14 spin-polarized electrons on Haldane's sphere at 2l = 26 with V₁, V₃, V₅ and V₇ repulsion

N = 14 spin-polarized electrons share the 27 orbitals of one Landau level on a sphere, a finite shell with l = 13. That is the value 2l = 2 N − 2 of the composite-fermion liquid ν = 1/2 state. With n_m the number of pairs of angular momentum 2l − m (m odd), and Haldane's pseudopotentials V_m as coefficients,
H = n₁ + 0.6 n₃ + 0.4 n₅ + 0.2 n₇.
Bound the ground-state energy E.

Bounds are rounded outwards (lower ones down, upper ones up), and the certificate's constant down. Gaps come from the printed numbers, and the shares of the excess are rounded to sum to 100%.

The 13 numbers n_m ≥ 0 sum to 91. Spread evenly over the pair states they give 27.01, the mean energy of all 2.0×10⁷ states. The occupations 111000000011111111100000011 of the L_z orbitals give E ≤ 24.22. An unrestricted determinant (0.4 s) gives E ≤ 24.04. The best vector in 381,676 occupation states (120 s) gives E ≤ 23.29. Gaps to the best upper bound are given as shares of the 3.72 gained below that mean.

Minimizing ⟨H⟩ over mean n_m, under conditions that every state obeys, bounds E from below. The rank-k density multipole has the square G_k = 14 + 2 Σ R_k(m) n_m ≥ 0, where the 6j symbol in R_k(m) = 27(−1)^m{13 13 26−m; 13 13 k} makes it a polynomial in x = (26 − m)(27 − m)/364 − 1: R₁ = x, R₂ = (1092 x² + 3 x − 364)/725. The 13 holes form h_m = n_m − (1/27) w_m ≥ 0 pairs in a channel of w_m states, so n₁ ≥ 17/9, n₃ ≥ 47/27, n₅ ≥ 43/27 and so on.
With G₁ alone, the minimum 6.65 has n₃ = 455/41 and n₉ ≈ 79.90, where R₁ ≈ 0.516, −0.159 and G₁ = 0. Dually, with rounded multipliers, every V_m ≥ 0.1414 + 0.8878 R₁, and Σ R_k n_m ≥ −7, so E ≥ 91·0.1414 − 7·0.8878 ≥ 6.65.
With G₁ and G₂ alone, the minimum 18.83 has n₃ ≈ 31.38, n₉ ≈ 43.20 and n₂₅ ≈ 16.42, where R₂ ≈ −0.098, −0.464, 0.984 and G₁ = G₂ = 0. Dually, again with rounded multipliers, every V_m ≥ 0.2889 + 0.6763 R₁ + 0.3901 R₂, so E ≥ 91·0.2889 − 7·1.0664 ≥ 18.82.
With G₁, …, G₃ alone, the minimum 18.95 has n₁ ≈ 11.09, n₃ ≈ 13.11, n₉ ≈ 52.62 and n₂₅ ≈ 14.18, where R₃ ≈ 0.049, −0.433, 0.225, −0.967 and G₁ = G₂ = G₃ = 0.
With G₁, …, G₅ alone, the minimum 20.04 has n₁ ≈ 5.17, n₃ ≈ 24.78, n₉ ≈ 40.73, n₁₉ ≈ 17.77 and n₂₁ ≈ 2.54, where R₅ ≈ −0.427, 0.009, −0.255, 0.312, −0.069 and G₁ = G₂ = G₃ = G₅ = 0.
Each row gives the bound, and the multipole that its minimum violates most, both from unrounded n_m.
conditions | E ≥ | gap | worst multipole | time
G_k, k ≤ 1 | 6.65 | 447% | G₂ = −62 | <1 ms
G_k, k ≤ 2 | 18.83 | 120% | G₉ = −40 | <1 ms
G_k, k ≤ 3 | 18.95 | 117% | G₅ = −48 | <1 ms
G_k, k ≤ 4 | 18.95 | 117% | G₅ = −48 | <1 ms
G_k, k ≤ 5 | 20.04 | 87% | G₁₃ = −21 | 1 ms
G_k, k ≤ 6 | 20.19 | 83% | G₉ = −21 | 2 ms
G_k, k ≤ 8 | 20.19 | 83% | G₉ = −21 | 2 ms
G_k, k ≤ 10 | 21.18 | 57% | G₁₃ = −15 | 5 ms
G_k, k ≤ 12 | 21.18 | 57% | G₁₃ = −15 | 6 ms
G_k, k ≤ 16 | 21.41 | 51% | G₁₉ = −4.4 | 6 ms
G_k, k ≤ 20 | 21.51 | 48% | all ≥ 0 | 8 ms
all G_k, holes | 21.56 | 47% | all ≥ 0 | 10 ms

A rounded certificate for the full linear program subtracts
0.34 G₁ + 0.1907 G₂ + 0.0172 G₃ + 0.0254 G₅ + 0.0442 G₉ + 0.0371 G₁₀ + 0.0087 G₁₁ + 0.0242 G₁₃ + 0.0278 G₁₉ + 0.0149 G₂₀ + 0.0545 h₁₅ + 0.0846 h₂₅
from H, leaving the constant −10.1670 and pair energies ≥ 0.3485. So E ≥ 91·0.3485 − 10.1670 ≥ 21.54. The best trial state's excess of 1.75 over that sits, by unrounded values, in G₉ (17%), G₂ (15%), h₁₅ (13%), G₅ (12%), G₁₀ (11%) and G₁₉ (9%), with the other 23% in smaller terms. The unrounded certificate, which isn't printed, proves the stronger 21.56.

For cubic O, O†O + OO† has no three-body part, so it constrains the n_m too. Its positivity for O = a†a†a† (T1: 35 blocks up to 5×5, 70 ms) gives 22.14 (gap 31%). Adding O = a†a†a (T2: 39 blocks up to 13×13, 0.2 s) gives 22.82 (gap 13%). In all, 22.82 ≤ E ≤ 23.29, with the lower bound from the run with T2, whose own certificate isn't printed.

The mean n_m for m ≤ 19 at each optimum, and the structure factor from all the unrounded n_m (uncertified):
m | x | spread evenly | linear program | + T1, T2 | best trial
1 | 0.79 | 13.22 | 4.26 | 7.43 | 8.00
3 | 0.52 | 12.19 | 25.53 | 17.75 | 16.20
5 | 0.27 | 11.15 | 2.17 | 7.45 | 9.09
7 | 0.04 | 10.11 | 5.58 | 8.83 | 9.65
9 | −0.16 | 9.07 | 20.45 | 15.27 | 11.96
11 | −0.34 | 8.04 | 12.29 | 9.07 | 9.33
13 | −0.50 | 7.00 | 1.84 | 5.60 | 6.48
15 | −0.64 | 5.96 | 0.85 | 3.33 | 5.05
17 | −0.75 | 4.93 | 3.79 | 4.82 | 4.95
19 | −0.85 | 3.89 | 7.68 | 5.15 | 4.58
G_k/14 for k = 1, …, 12, linear program: 0, 0, 0, 0.81, 0, 0.87, 3.34, 0.94, 0, 0, 0, 0.03.
+ T1, T2: 0.01, 0.07, 0.29, 0.79, 0.40, 0.72, 1.84, 0.79, 0.38, 0.23, 0.36, 0.34.
Best trial: 0.0008, 0.09, 0.39, 0.62, 0.58, 0.84, 1.35, 0.77, 0.48, 0.37, 0.35, 0.36.

Adding ⟨H⟩ ≤ 23.29 and extremizing each quantity proves that every ground state has 5.56 ≤ ⟨n₁⟩ ≤ 12.23, 7.90 ≤ ⟨n₃⟩ ≤ 20.48, 6.92 ≤ ⟨G₇⟩ ≤ 28.67 and G₁ ≤ 1.59. As L(L + 1) = 182 G₁, its angular momentum is L ≤ 16, out of a possible 91.